Bosons with three-body repulsion on the Laves graph at fixed chemical potential: moment bootstrap

Each site of the infinite Laves graph (the cubic (10,3)-a net) holds any number of bosons, n = b†b. A site has 3 neighbours.
H = −Σ_⟨ij⟩ (b_i†b_j + h.c.) + 3 Σ n_i(n_i − 1) + Σ n_i(n_i − 1)(n_i − 2) − 8 Σ n_i.
Bound e, the lowest energy per site over all particle numbers.

Bounds and proved ranges are rounded outwards (lower ends down, upper ends up). Gaps come from the rounded bounds.

For a first lower bound, dropping (b_i − b_j)†(b_i − b_j) ≥ 0 from every bond leaves 3n(n − 1) + n(n − 1)(n − 2) − 11n on each site. For n = 0, 1, 2, … this convex function starts 0, −11, −16, −9, 16, so e ≥ −16.

Trial states give the upper bounds −11.84 from a mean-field product with ⟨n⟩ = 1.79 and |⟨b⟩| = 1.09; −11.95 from a product of clusters of 4 sites.

The bootstrap works with the moments of a large periodic lattice's ground state, which stays a ground state when averaged over the space group, complex conjugation and the global phase. Let 1 be a neighbour of site 0, and average over the choices. Then
e = −8⟨n⟩ + 3⟨b†²b²⟩ + ⟨b†³b³⟩ − 3⟨b₀†b₁⟩.
Minimizing this under constraints that the ground state obeys gives a lower bound. For any operators O, the matrix ⟨O†O′⟩ is positive (positivity), and ⟨[H, O]⟩ = 0 (stationarity). As no O can lower the energy, the matrix G(O, O′) = ½⟨O†[H, O′] + O′†[H, O]⟩ is positive too (stability). For example,
G(b, b) = 8⟨n⟩ − 6⟨b†²b²⟩ − 3⟨b†³b³⟩ + 3⟨b₀†b₁⟩
G(b†, b†) = −8 + 4⟨n⟩ + 15⟨b†²b²⟩ + 3⟨b†³b³⟩ − 3⟨b₀†b₁⟩
G(n, n) = 3⟨b₀†b₁⟩
G(b², b²) = 10⟨b†²b²⟩ − 18⟨b†³b³⟩ − 6⟨b†⁴b⁴⟩ + 6⟨b₀†²b₀b₁⟩
G(b†b², b†b²) = 2⟨b†²b²⟩ − 22⟨b†³b³⟩ − 21⟨b†⁴b⁴⟩ − 3⟨b†⁵b⁵⟩ + 6⟨b₀†²b₀b₁⟩ + 3⟨b₀†³b₀²b₁⟩
G(b†², b†²) = −20 + 68⟨n⟩ + 170⟨b†²b²⟩ + 66⟨b†³b³⟩ + 6⟨b†⁴b⁴⟩ − 12⟨b₀†b₁⟩ − 6⟨b₀†²b₀b₁⟩
G(b, b†b²) = 2⟨b†²b²⟩ − 12⟨b†³b³⟩ − 3⟨b†⁴b⁴⟩ + 3⟨b₀†²b₀b₁⟩

The first rung is positivity for the operators 1, b₀², b₀³, and b, b† and n on site 0 and its 3 neighbours. Later rungs add stationarity and stability, which grow with the moments in use, and these groups of operators with their adjoints (not counting any that the first rung has):
hops (24 operators): b_i†b_j, n_j on bonds with an end within one step
far (36 operators): b within three steps
two-step (18 operators): b_i†b_k for two-step paths that contain site 0
cubics (104 operators): b_i, n_i b_i, n_i b_j, b_i†b_j² on the hops' bonds
pairs (37 operators): b_i², b_i b_j there
quartics (55 operators): b_i†²b_i², b_i†²b_i b_j, n_i n_j there
integers: ⟨O†(n₀ − m)(n₀ − m − 1)O′⟩ is positive, for m = 0…3 and O of degree 2 or less
Each dual certificate is checked in interval arithmetic. Its residual is controlled by a priori bounds ⟨b†ᵏbᵏ⟩ ≤ 2.9, 5.2, 7.6, 8.4, … for k = 1, 2, …, which follow from G(bᵏ, bᵏ) ≥ 0.

Each row keeps the earlier constraints. Where there was a choice, the first column shows the gap that each candidate would leave, and the best was taken. Gaps to −11.95 are relative to the size of the best trial state's hopping energy, which is 3.63.
gap if added | added | moments | largest matrix | e ≥ | gap | seconds (other candidates excluded)
– | first rung | 7 | 5 | −16.34 | 121% | 0.03
– | stationarity and stability | 13 | 5 | −16.34 | 121% | 0.03
hops 55%, far 121%, two-step 85%, cubics 21%, pairs 121%, quartics 104%, integers 112% | cubics | 166 | 56 | −12.73 | 21% | 0.2
hops 14%, far 21%, two-step 17%, pairs 21%, quartics 16%, integers 21% | hops | 302 | 56 | −12.46 | 14% | 0.3
far 13%, two-step 13%, pairs 14%, quartics 13%, integers 14% | quartics | 549 | 84 | −12.43 | 13% | 1
far 13%, two-step 13%, pairs 13%, integers 13% | two-step | 995 | 102 | −12.41 | 13% | 4
far 12%, pairs 13%, integers 12% | integers | 1054 | 102 | −12.39 | 12% | 5
far 12%, pairs 12% | far | 1133 | 102 | −12.38 | 12% | 6
– | pairs | 1280 | 102 | −12.37 | 12% | 7
The last rung has 54 stationarity equations. Its gap is 13% without cubics, 13% without hops, 13% without stability, 13%* without quartics and still 12% without any one of two-step, integers, far, stationarity or pairs. An asterisk means that the solver stalled short of the optimum, and the entry is the best that was certified with those constraints or some of them.

Some optimal moments of the first and last rungs follow. They are uncertified, and quantities at an optimum use their unrounded values. Extremizing a moment on the last rung, with the energy held below the best trial state's, proves a range for it. A dash marks a first-rung moment that isn't in e, or a range that wasn't calculated.
moment | first rung | last rung | proved range
⟨n⟩ | 2.33 | 1.83 | 1.54 to 2.02
⟨b†²b²⟩ | 3.11 | 1.85 | 1.20 to 2.36
⟨b₀†b₁⟩ | 2.33 | 1.28 | 0.93 to 1.49
⟨n₀n₁⟩ | – | 3.262 | –
⟨b†³b³⟩ | 0.000 | 0.549 | –
The bounds leave open whether the density is exactly 2. In all, −12.37 ≤ e ≤ −11.95. Fitted to the last rung's moments, the operator A ≈ b₀ + 0.89n₀b₀ − 1.01 Σ_j b_j + 0.39n₀ Σ_j b_j − 0.31 Σ_j n_j b_j has ⟨A†A⟩ = 0.057 before rounding, against 1.8 for its first term alone, so its square is a nearly tight constraint.

With stationarity, stability, cubics, hops and quartics added, at other chemical potentials:
coefficient of Σ n | e ≥ | trial state's e | ⟨n⟩
−5 | −7.43 | −7.02 | 1.20 to 1.76
−13/2 | −9.82 | −9.37 | 1.36 to 1.93
−19/2 | −15.25 | −14.73 | 1.64 to 2.21
−11 | −18.26 | −17.70 | 1.76 to 2.33